Magnetization curves of an Ising model on the stretched triangular lattice, with J₁, J₂, J₄ and J₅

The infinite stretched triangular lattice consists of the integer points (x, y) with x + y even, with metric R² = x² + 5y². Each site has a spin σ = ±1, and H = Σ J σᵢσⱼ, counting each pair once, with couplings labelled by symmetry class.

class | R² | example | pairs per site
1 | 4 | (0,0) to (2,0) | 1
2 | 6 | (0,0) to (1,1) | 2
4 | 16 | (0,0) to (4,0) | 1
5 | 20 | (0,0) to (0,2) | 1

Bound the least energy per site E₀ at each magnetization M from 0 to 1, for (J₁, J₂, J₄, J₅) = (5, −1, 1, −1), (10, −6, 1, 2), (10, 8, 4, 3), (20, 2, 5, 4) and (3, 1, −2, −1).

With spatial averages M = ⟨σ⟩ and C = ⟨σᵢσⱼ⟩, the energy per site is E = J₁C₁ + 2J₂C₂ + J₄C₄ + J₅C₅. An inequality that holds in every state of a small cluster can be averaged over all the cluster's symmetry images. That makes it a linear constraint on these moments in any configuration, periodic or not. Below, a, b, c, … are the values on a cluster's sites, in order, and brackets give the classes of their pairs. Coexisting domains of two structures attain the chord between their points (M, E). Kanamori's method proves a chord to be E₀ by writing E minus the chord as a sum of nonnegative terms.

For (5, −1, 1, −1), E = 5C₁ − 2C₂ + C₄ − C₅. A search of periodic cells suggests these structures, with moments (M, C₁, C₂, C₄, C₅):
I: σ = −1 only where x ≡ 0, 1 mod 4 (4-site cell); (0, −1, 0, 1, 1); E = −5
II: σ = −1 only where x ≡ 0, 1 mod 6 (6-site cell); (1/3, −1/3, 1/3, −1/3, 1); E = −11/3
III: σ = +1 everywhere; (1, 1, 1, 1, 1); E = 3

On the pair a (0,0), b (2,0) [in class 1], L₁ = ⟨(1−a)(1−b)⟩ = 1 − 2M + C₁ ≥ 0.
On the triangle a (0,0), b (2,0), c (1,1) [ab in class 1; ac, bc in 2], ⟨(a+b−c)²⟩ = 3 + 2C₁ − 4C₂ ≥ 1, as the sum is odd, so L₂ = 1 + C₁ − 2C₂ ≥ 0.
On (−2,0), (0,0), (2,0) [ab, bc in 1; ac in 4], (a+b+c)² ≥ 1 gives L₃ = 1 + 2C₁ + C₄ ≥ 0.
Chord I–II is exact, as E − (4M − 5) = 2L₁ + L₂ + L₃ + (1 − C₅) ≥ 0.
On (0,0), (4,0) [in class 4], L₄ = ⟨(1−a)(1−b)⟩ = 1 − 2M + C₄ ≥ 0.
Chord II–III is exact, as E − (10M − 7) = 4L₁ + L₂ + L₄ + (1 − C₅) ≥ 0.

So in a field, with energy E − hM, M = 0 for 0 < h < 4, M = 1/3 for 4 < h < 10 and M = 1 for h > 10. A linear program at fixed M also bounds E₀, starting from the range that the one-site moment leaves each term alone (Fréchet's inequalities). The table gives its bound at the M of I and II as larger clusters are admitted, and the worst gap there, relative to the 5 by which I beats a random arrangement with the same M, which has E = 0.

M | 0 | 1/3 | gap
each term alone (Fréchet) | −9 | −5 | 80%
plus L on ≤ 3 sites | −5 | −11/3 | 0

For (10, −6, 1, 2), E = 10C₁ − 12C₂ + C₄ + 2C₅. The candidates are:
IV: σ = −1 only where x − y ≡ 0 mod 4 (2-site cell); (0, −1, 0, 1, −1); E = −11
V: σ = −1 only where x − y ≡ 0 mod 3 (3-site cell); (1/3, −1/3, 1/3, −1/3, −1/3); E = −25/3
III: M = 1, E = 1

On (0,0), (0,2) [in class 5], L₅ = ⟨(1−a)(1−b)⟩ = 1 − 2M + C₅ ≥ 0.
Chord IV–V is exact, as E − (8M − 11) = 2L₁ + 6L₂ + L₃ + 2L₅ ≥ 0.
Chord V–III is exact, as E − (14M − 13) = 4L₁ + 6L₂ + L₄ + 2L₅ ≥ 0.
So M = 0 for 0 < h < 8, M = 1/3 for 8 < h < 14 and M = 1 for h > 14. At M = 0 the linear program's bound, with Fréchet's inequalities always kept, drops from −11 to −23 without L₂ and −13 without L₃. No other single L matters there.

For (10, 8, 4, 3), E = 10C₁ + 16C₂ + 4C₄ + 3C₅. The candidates are:
VI: σ = −1 only where 3x − y ≡ 0, 2 mod 8 (4-site cell); (0, 0, −1/2, −1, 0); E = −12
VII: σ = −1 only where x ≡ 0 mod 3 (3-site cell); (1/3, −1/3, −1/3, −1/3, 1); E = −7
VIII: σ = −1 only where 3x − y ≡ 0 mod 8 (4-site cell); (1/2, 0, 0, 0, 0); E = 0
III: M = 1, E = 33

On the sites of L₂, (a+b+c)² ≥ 1 gives L₆ = 1 + C₁ + 2C₂ ≥ 0.
On the rhombus a (1,−1), b (0,0), c (2,0), d (1,1) [bc in 1; ab, ac, bd, cd in 2; ad in 5], ⟨(a+b+c+d−1)²⟩ = 5 − 8M + 2C₁ + 8C₂ + 2C₅ ≥ 1, so L₇ = 2 − 4M + C₁ + 4C₂ + C₅ ≥ 0.
Chord VI–VII is exact, as E − (15M − 12) = (5/2)L₃ + (3/2)L₄ + 2L₆ + 3L₇ ≥ 0.
On (0,0), (1,1) [in class 2], L₈ = ⟨(1−a)(1−b)⟩ = 1 − 2M + C₂ ≥ 0.
Chord VII–VIII is exact, as E − (42M − 21) = 7L₁ + 4L₄ + 3L₇ + 4L₈ ≥ 0.
Chord VIII–III is exact, as E − (66M − 33) = 10L₁ + 4L₄ + 3L₅ + 16L₈ ≥ 0.
So M = 0 for 0 < h < 15, M = 1/3 for 15 < h < 42, M = 1/2 for 42 < h < 66 and M = 1 for h > 66. At M = 0 the linear program's bound drops from −12 to −17 without L₃, −13 without L₆ and −15 without L₇. No other single L matters there.

For (20, 2, 5, 4), E = 20C₁ + 4C₂ + 5C₄ + 4C₅. The candidates are:
IV: M = 0, E = −19
IX: σ = −1 only where 2x + y ≡ 0, 1 mod 6 (6-site cell); (1/3, −1/3, 0, −1/3, −1/3); E = −29/3
VIII: M = 1/2, E = 0
III: M = 1, E = 33

Chord IV–IX is exact, as E − (28M − 19) = 9L₁ + 5L₃ + 3L₅ + L₇ ≥ 0.
Chord IX–VIII is exact, as E − (58M − 29) = 19L₁ + 5L₄ + 3L₅ + L₇ ≥ 0.
Chord VIII–III is exact, as E − (66M − 33) = 20L₁ + 5L₄ + 4L₅ + 4L₈ ≥ 0.
So M = 0 for 0 < h < 28, M = 1/3 for 28 < h < 58, M = 1/2 for 58 < h < 66 and M = 1 for h > 66. At M = 0 the linear program's bound drops from −19 to −29 without L₃. No other single L matters there.

For (3, 1, −2, −1), E = 3C₁ + 2C₂ − 2C₄ − C₅. The candidates are:
I: M = 0, E = −6
X: σ = −1 only where x ≡ 0 mod 4 (4-site cell); (1/2, 0, 0, 1, 1); E = −3
III: M = 1, E = 2

On a (−2,0), b (0,0), c (2,0), d (−1,1), e (1,1), add these lines, whose means follow the arrows:
  −(a + c) − 2(b + d + e) → −8M
  2de + ab + bc → 4C₁
  2(ad + bd + be + ce) → 8C₂
  −2ac → −2C₄
Over 2⁵ states the least sum is −6, so L₉ = 3 − 4M + 2C₁ + 4C₂ − C₄ ≥ 0.
Chord I–X is exact, as E − (6M − 6) = 2L₁ + (1/2)L₉ + (3/2)(1 − C₄) + (1 − C₅) ≥ 0.
Chord X–III is exact, as E − (10M − 8) = 3L₁ + 2L₈ + 2(1 − C₄) + (1 − C₅) ≥ 0.
So M = 0 for 0 < h < 6, M = 1/2 for 6 < h < 10 and M = 1 for h > 10.

The searches whose results were kept took 0.04 s, with candidate clusters and inequalities already listed.